Li₄¹¹⁺ as a triangle with a tail: a lower bound from the local energy, built term by term

An electron moves around these fixed nuclei, with positions (x, y, z) in bohr:
  1: charge 3 at (0.089, 0, 0)
  2: charge 3 at (−0.344, 0.25, 0)
  3: charge 3 at (−0.344, −0.25, 0)
  4: charge 3 at (0.6, 0, 0)
E is the ground-state energy. In atomic units, without the constant repulsion between the nuclei, H = −∇²/2 + V, where V is the sum over the nuclei of −(charge)/(distance from the nucleus). Write Δ for ∇².
A variational calculation with many Gaussians gives E ≈ −22.51 (computed). The task is to prove a lower bound without a basis set.

Terms that are alike share a coefficient, and are written as sums:
  Σ is over all the nuclei
  Σ_A is over nucleus 1
  Σ_B is over nuclei 2 and 3
  Σ_C is over nucleus 4
  Σ_K is over the pairs (1, 2) and (1, 3), 0.50 apart
  Σ_L is over the pair (1, 4), 0.51 apart
  Σ_M is over the pair (2, 3), 0.50 apart
  Σ_T is over the triple (1, 2, 3)
Inside a sum, a, b and d are the electron's distances from the first, second and third nucleus. So |∇a| = 1 and Δa = 2/a, and c = ∇a·∇b is the cosine of the angle between the directions to the two nuclei. Also r² = x² + y² + z².

The local energy of φ = exp(−S) is
  W = Hφ/φ = V + ΔS/2 − |∇S|²/2.
For any state ψ, integration by parts gives ⟨ψ|H − W|ψ⟩ = ∫|∇ψ − ψ∇φ/φ|²/2 ≥ 0, so E ≥ inf W (Barta's inequality). Here S must be finite inside the region. It may have cusps, but no kink across a surface, which would add a delta function to W. W is concave in the coefficients of S, so optimizing them is a convex problem with one constraint for each configuration, and only a few constraints are active. Adding a multiple of f to S changes W at the rate Δf/2 − ∇S·∇f. It can raise the best bound by at most its coefficient times the sum of these rates, weighted by the active constraints' Lagrange multipliers. Limits are for ε → 0⁺. Where W diverges, the constraint is that its leading coefficient is not negative, and the rates are those of that coefficient. The rates use the printed coefficients. Multipliers and optimized values are only computed. The multipliers add up to 1, apart from those where W diverges, and negligible ones are left out. “Proved” means that W ≥ the bound was verified for all configurations by interval arithmetic on boxes, with 1/r as a coordinate far away, and with each pole bounded through its coefficient. Proved bounds are rounded down, and the gaps and their percentages come from the bounds and E as printed.

Start with S = α Σ_A(a) + β Σ_B(a) + γ Σ_C(a), a product of orbitals on all the nuclei. W's poles at the nuclei must not be negative, so α ≥ 3, β ≥ 3 and γ ≥ 3. But far away all the ∇a are parallel, so |∇S|² tends to at least 144, and the best bound is only −72. S needs each cusp only near its own nucleus.

Each new term comes from a scan of simple ones, with additive constants sized from the variational calculation. Every candidate in turn is added, with all the coefficients roughly optimized, and one is picked by how close its bound comes to the computed E, with a penalty for a long formula. The other candidates shown are sampled afterwards, favouring those that gain, but leaving out any that beat it or nearly tie. Pairs of the candidates shown are tried too, though some may be skipped. A pair is kept only if it looks clearly better than those tried that include the term picked and have no tiny coefficient. The search also tries dropping a term that it added earlier, or changing any additive constant in it. These tries are reported only when they are adopted.

Round 1. About 220 candidates are tried for a term δf, including these:
  f = Σ_L(ab/(a + b)), Δf = Σ_L(2a/(b(a + b)) + 2b/(a(a + b)) + 2c/(a + b) − 2a(2 + c)/(a + b)² − 2b(2 + c)/(a + b)² + 4ab(1 + c)/(a + b)³).
  f = Σ_L(1/(a² + b²)), Δf = Σ_L(−12/(a² + b²)² + 8a²/(a² + b²)³ + 8b²/(a² + b²)³ + 16abc/(a² + b²)³).
  f = Σ_T(ln(a² + b² + d²)).
  f = ln(1.5 Σ_A(exp(−3a)) + Σ_B(exp(−3a)) + Σ_C(exp(−3a))).
  f = ln(0.5 Σ_A(exp(−3a)) + Σ_B(exp(−3a)) + Σ_C(exp(−3a))).
  f = Σ_B(1/(0.03 + a²)), Δf = Σ_B(8a²/(0.03 + a²)³ − 6/(0.03 + a²)²).
  f = Σ_K(ln(0.3 + (a − b)²)), Δf = Σ_K(4(a − b)/(a(0.3 + (a − b)²)) − 4(a − b)/(b(0.3 + (a − b)²)) + 4(1 − c)/(0.3 + (a − b)²) + 8(a − b)²(c − 1)/(0.3 + (a − b)²)²).
With all the coefficients optimized again:
  f | best δ | bound
  Σ_L(ab/(a + b)) | 7.7 | −41.1
  Σ_L(1/(a² + b²)) | no gain (meaning under about 1% of what is left to gain)
  Σ_T(ln(a² + b² + d²)) | no gain
  ln(1.5 Σ_A(exp(−3a)) + Σ_B(exp(−3a)) + Σ_C(exp(−3a))) | −1.4 | −23.2
  ln(0.5 Σ_A(exp(−3a)) + Σ_B(exp(−3a)) + Σ_C(exp(−3a))) | −1.4 | −24.2
  Σ_B(1/(0.03 + a²)) | no gain
  Σ_K(ln(0.3 + (a − b)²)) | −0.63 | −31.9
Keep ln(1.5 Σ_A(exp(−3a)) + Σ_B(exp(−3a)) + Σ_C(exp(−3a))), so that S = α Σ_A(a) + β Σ_B(a) + γ Σ_C(a) + δ ln(1.5 Σ_A(exp(−3a)) + Σ_B(exp(−3a)) + Σ_C(exp(−3a))).
With δ = −1.41, γ = 0.3, β = 0.5 and α = 0.19, E ≥ −23.2 is proved, which leaves a gap of 0.69 to the computed E.
At the optimum, the active constraints are:
  (1) (−0.17, 0, 0.25), 0.36 from nucleus 1: multiplier 0.52
  (2) (0.15, 0, 0.15), 0.16 from nucleus 1: multiplier 0.29
  (3) (−0.4, 0.36, 0), 0.12 from nucleus 2: multiplier 0.19

Round 2. About 180 candidates are tried for a term ηf, including these:
  f = Σ_B(√(0.3 + a²)), Δf = Σ_B(3/√(0.3 + a²) − a²/((0.3 + a²)√(0.3 + a²))).
  f = Σ_T(abd/(a + b + d)³).
  f = Σ_B(1/(0.1 + a²)), Δf = Σ_B(8a²/(0.1 + a²)³ − 6/(0.1 + a²)²).
  f = Σ_K(ln(0.1 + (a − b)²)), Δf = Σ_K(4(a − b)/(a(0.1 + (a − b)²)) − 4(a − b)/(b(0.1 + (a − b)²)) + 4(1 − c)/(0.1 + (a − b)²) + 8(a − b)²(c − 1)/(0.1 + (a − b)²)²).
  f = Σ_M(ln(a² + b²)), Δf = Σ_M(12/(a² + b²) − 4a²/(a² + b²)² − 4b²/(a² + b²)² − 8abc/(a² + b²)²).
With all the coefficients optimized again:
  f | rates at (1), (2), (3) | weighted sum | best η | bound
  Σ_B(√(0.3 + a²)) | 1.6, −0.44, −0.70 | 0.57 | 0.52 | −22.97
  Σ_T(abd/(a + b + d)³) | −0.22, −0.021, 0.044 | −0.11 | −0.68 | −23.12
  Σ_B(1/(0.1 + a²)) | 31, 31, −59 | 14 | 0.011 | −23.08
  Σ_K(ln(0.1 + (a − b)²)) | 35, −20, −11 | 10 | 0.0032 | −23.16
  Σ_M(ln(a² + b²)) | 1.6, −4.4, −10 | −2.3 | −0.031 | −23.12
Keep Σ_B(√(0.3 + a²)), so that S = α Σ_A(a) + β Σ_B(a) + γ Σ_C(a) + δ ln(1.5 Σ_A(exp(−3a)) + Σ_B(exp(−3a)) + Σ_C(exp(−3a))) + η Σ_B(√(0.3 + a²)).
With η = 0.5, δ = −1.51, γ = 0.46, β = 0.2 and α = −0.11, E ≥ −22.99 is proved, which leaves a gap of 0.48.
At the optimum, the active constraints are:
  (1) (−0.016, 0, 0.273), 0.29 from nucleus 1: multiplier 0.87
  (2) (−0.35, 0.29, 0), 0.040 from nucleus 2: multiplier 0.06
  (3) (0.15, 0, 0), 0.061 from nucleus 1: multiplier 0.04
  (4) (1, 0, 0), 0.40 from nucleus 4: multiplier 0.03

Round 3. About 180 candidates are tried for a term ζf, including these:
  f = Σ_L(1/(0.3 + ab)), Δf = Σ_L(−2a/(b(0.3 + ab)²) − 2b/(a(0.3 + ab)²) − 2c/(0.3 + ab)² + 2a²/(0.3 + ab)³ + 2b²/(0.3 + ab)³ + 4abc/(0.3 + ab)³).
  f = x²/√(0.1 + r²), Δf = −7x²/((0.1 + r²)√(0.1 + r²)) + 3r²x²/((0.1 + r²)²√(0.1 + r²)) + 2/√(0.1 + r²).
  f = x²/(0.3 + r²), Δf = 2/(0.3 + r²) − 14x²/(0.3 + r²)² + 8r²x²/(0.3 + r²)³.
  f = ln(Σ(1/(0.2 + a)²)), for which, with m for the sum, ∇m = Σ((−2/(0.2 + a)³)∇a), Δm = Σ(6/(0.2 + a)⁴ − 4/(a(0.2 + a)³)) and Δf = Δm/m − |∇m|²/m².
With all the coefficients optimized again:
  f | rates at (1), (2), (3), (4) | weighted sum | best ζ | bound
  Σ_L(1/(0.3 + ab)) | 4.5, 7.5, −43, 16 | 3.1 | 0.094 | −22.82
  x²/√(0.1 + r²) | 2.4, −0.78, −1.6, −7.3 | 1.8 | 0.028 | −22.94
  x²/(0.3 + r²) | 2.7, −1.1, −1.5, −3.7 | 2.1 | 0.039 | −22.93
  ln(Σ(1/(0.2 + a)²)) | 6.3, −110, −53, 13 | −2.8 | −0.0037 | −22.96
Keep Σ_L(1/(0.3 + ab)), so that S = α Σ_A(a) + β Σ_B(a) + γ Σ_C(a) + δ ln(1.5 Σ_A(exp(−3a)) + Σ_B(exp(−3a)) + Σ_C(exp(−3a))) + η Σ_B(√(0.3 + a²)) + ζ Σ_L(1/(0.3 + ab)).
With ζ = 0.09, η = 0.4, δ = −1.545, γ = 0.3, β = 0.151 and α = 0.304, E ≥ −22.83 is proved, which leaves a gap of 0.32.

Round 4. About 170 candidates are tried for a term κf, including these:
  f = Σ_K(ln(0.03 + (a − b)²)), Δf = Σ_K(4(a − b)/(a(0.03 + (a − b)²)) − 4(a − b)/(b(0.03 + (a − b)²)) + 4(1 − c)/(0.03 + (a − b)²) + 8(a − b)²(c − 1)/(0.03 + (a − b)²)²).
  f = Σ_K(b/(0.1 + a)), Δf = Σ_K(2/(b(0.1 + a)) − 2b/(a(0.1 + a)²) − 2c/(0.1 + a)² + 2b/(0.1 + a)³).
  f = Σ_A(√(0.3 + a²)), Δf = Σ_A(3/√(0.3 + a²) − a²/((0.3 + a²)√(0.3 + a²))).
  f = Σ_A(1/(0.03 + a²)), Δf = Σ_A(8a²/(0.03 + a²)³ − 6/(0.03 + a²)²).
  f = Σ_L(1/(a² + b²)).
  f = Σ_M(ln(0.03 + ab)), Δf = Σ_M(2a/(b(0.03 + ab)) + 2b/(a(0.03 + ab)) + 2c/(0.03 + ab) − a²/(0.03 + ab)² − b²/(0.03 + ab)² − 2abc/(0.03 + ab)²).
  f = x²/(0.1 + r²)², Δf = 2/(0.1 + r²)² − 28x²/(0.1 + r²)³ + 24r²x²/(0.1 + r²)⁴.
With all the coefficients optimized again:
  f | best κ | bound
  Σ_K(ln(0.03 + (a − b)²)) | 0.0010 | −22.80
  Σ_K(b/(0.1 + a)) | no gain
  Σ_A(√(0.3 + a²)) | 0.54 | −22.78
  Σ_A(1/(0.03 + a²)) | 0.00078 | −22.77
  Σ_L(1/(a² + b²)) | 0.0027 | −22.81
  Σ_M(ln(0.03 + ab)) | no gain
  x²/(0.1 + r²)² | −0.0013 | −22.81
Some of their pairs, including the one that looked best, as κf + νg:
  f | g | best κ, ν | bound
  Σ_A(√(0.3 + a²)) | x²/(0.1 + r²)² | 1.2, −0.0046 | −22.69
  Σ_A(1/(0.03 + a²)) | Σ_L(1/(a² + b²)) | 0.00074, 0.0016 | −22.76
  Σ_K(ln(0.03 + (a − b)²)) | Σ_A(1/(0.03 + a²)) | 0.00066, 0.00091 | −22.75
  Σ_L(1/(a² + b²)) | x²/(0.1 + r²)² | 0.0032, −0.0017 | −22.78
Keep Σ_A(√(0.3 + a²)) and x²/(0.1 + r²)², so that S = α Σ_A(a) + β Σ_B(a) + γ Σ_C(a) + δ ln(1.5 Σ_A(exp(−3a)) + Σ_B(exp(−3a)) + Σ_C(exp(−3a))) + η Σ_B(√(0.3 + a²)) + ζ Σ_L(1/(0.3 + ab)) + κ Σ_A(√(0.3 + a²)) + νx²/(0.1 + r²)².
With ν = −0.0046, κ = 1.2, ζ = 0.029, η = 0.31, δ = −1.606, γ = −0.199, β = 0.02 and α = −0.176, E ≥ −22.697 is proved, which leaves a gap of 0.19.
At the optimum, the active constraints with the largest multipliers, apart from those where W diverges, are:
  (1) (−0.24, 0, 0.27), 0.38 from nuclei 2 and 3: multiplier 0.358
  (2) (−0.1, 0.23, 0), 0.24 from nucleus 2: multiplier 0.27
  (3) (−0.19, 0, 0.61), 0.67 from nucleus 1: multiplier 0.18
  (4) (0.25, 0.13, 0), 0.21 from nucleus 1: multiplier 0.13

Round 5. About 160 candidates are tried for a term τf, including these:
  f = Σ_M(ln(0.03 + (a − b)²)), Δf = Σ_M(4(a − b)/(a(0.03 + (a − b)²)) − 4(a − b)/(b(0.03 + (a − b)²)) + 4(1 − c)/(0.03 + (a − b)²) + 8(a − b)²(c − 1)/(0.03 + (a − b)²)²).
  f = x²/(0.03 + r²)², Δf = 2/(0.03 + r²)² − 28x²/(0.03 + r²)³ + 24r²x²/(0.03 + r²)⁴.
  f = Σ_M(ln(0.1 + ab)), Δf = Σ_M(2a/(b(0.1 + ab)) + 2b/(a(0.1 + ab)) + 2c/(0.1 + ab) − a²/(0.1 + ab)² − b²/(0.1 + ab)² − 2abc/(0.1 + ab)²).
  f = x²/(0.3 + r²)², Δf = 2/(0.3 + r²)² − 28x²/(0.3 + r²)³ + 24r²x²/(0.3 + r²)⁴.
  f = Σ_A(ln(0.03 + a²)), Δf = Σ_A(6/(0.03 + a²) − 4a²/(0.03 + a²)²).
  f = ln(Σ_A(exp(−6a)) + 0.5 Σ_B(exp(−6a)) + Σ_C(exp(−6a))).
  f = Σ_K((a − b)²/(a + b)²), Δf = Σ_K(4(a − b)/(a(a + b)²) − 4(a − b)/(b(a + b)²) + 4(1 − c)/(a + b)² − 4(a − b)²/(a(a + b)³) − 4(a − b)²/(b(a + b)³) + 12(1 + c)(a − b)²/(a + b)⁴).
With all the coefficients optimized again:
  f | best τ | bound
  Σ_M(ln(0.03 + (a − b)²)) | 0.00033 | −22.689
  x²/(0.03 + r²)² | 0.00025 | −22.686
  Σ_M(ln(0.1 + ab)) | 0.032 | −22.659
  x²/(0.3 + r²)² | no gain
  Σ_A(ln(0.03 + a²)) | −0.0055 | −22.681
  ln(Σ_A(exp(−6a)) + 0.5 Σ_B(exp(−6a)) + Σ_C(exp(−6a))) | 0.047 | −22.648
  Σ_K((a − b)²/(a + b)²) | −0.0017 | −22.688
Keep ln(Σ_A(exp(−6a)) + 0.5 Σ_B(exp(−6a)) + Σ_C(exp(−6a))), so that S = α Σ_A(a) + β Σ_B(a) + γ Σ_C(a) + δ ln(1.5 Σ_A(exp(−3a)) + Σ_B(exp(−3a)) + Σ_C(exp(−3a))) + η Σ_B(√(0.3 + a²)) + ζ Σ_L(1/(0.3 + ab)) + κ Σ_A(√(0.3 + a²)) + νx²/(0.1 + r²)² + τ ln(Σ_A(exp(−6a)) + 0.5 Σ_B(exp(−6a)) + Σ_C(exp(−6a))).
With τ = 0.05, ν = −0.0033, κ = 1.37, ζ = 0.03, η = 0.26, δ = −1.791, γ = −0.298, β = −0.045 and α = −0.283, E ≥ −22.652 is proved, which leaves a gap of 0.14.

In all, S = −0.283 Σ_A(a) − 0.045 Σ_B(a) − 0.298 Σ_C(a) − 1.791 ln(1.5 Σ_A(exp(−3a)) + Σ_B(exp(−3a)) + Σ_C(exp(−3a))) + 0.26 Σ_B(√(0.3 + a²)) + 0.03 Σ_L(1/(0.3 + ab)) + 1.37 Σ_A(√(0.3 + a²)) − 0.0033x²/(0.1 + r²)² + 0.05 ln(Σ_A(exp(−6a)) + 0.5 Σ_B(exp(−6a)) + Σ_C(exp(−6a)))
gives E ≥ −22.652. The gap is 0.63% of the binding energy, −E.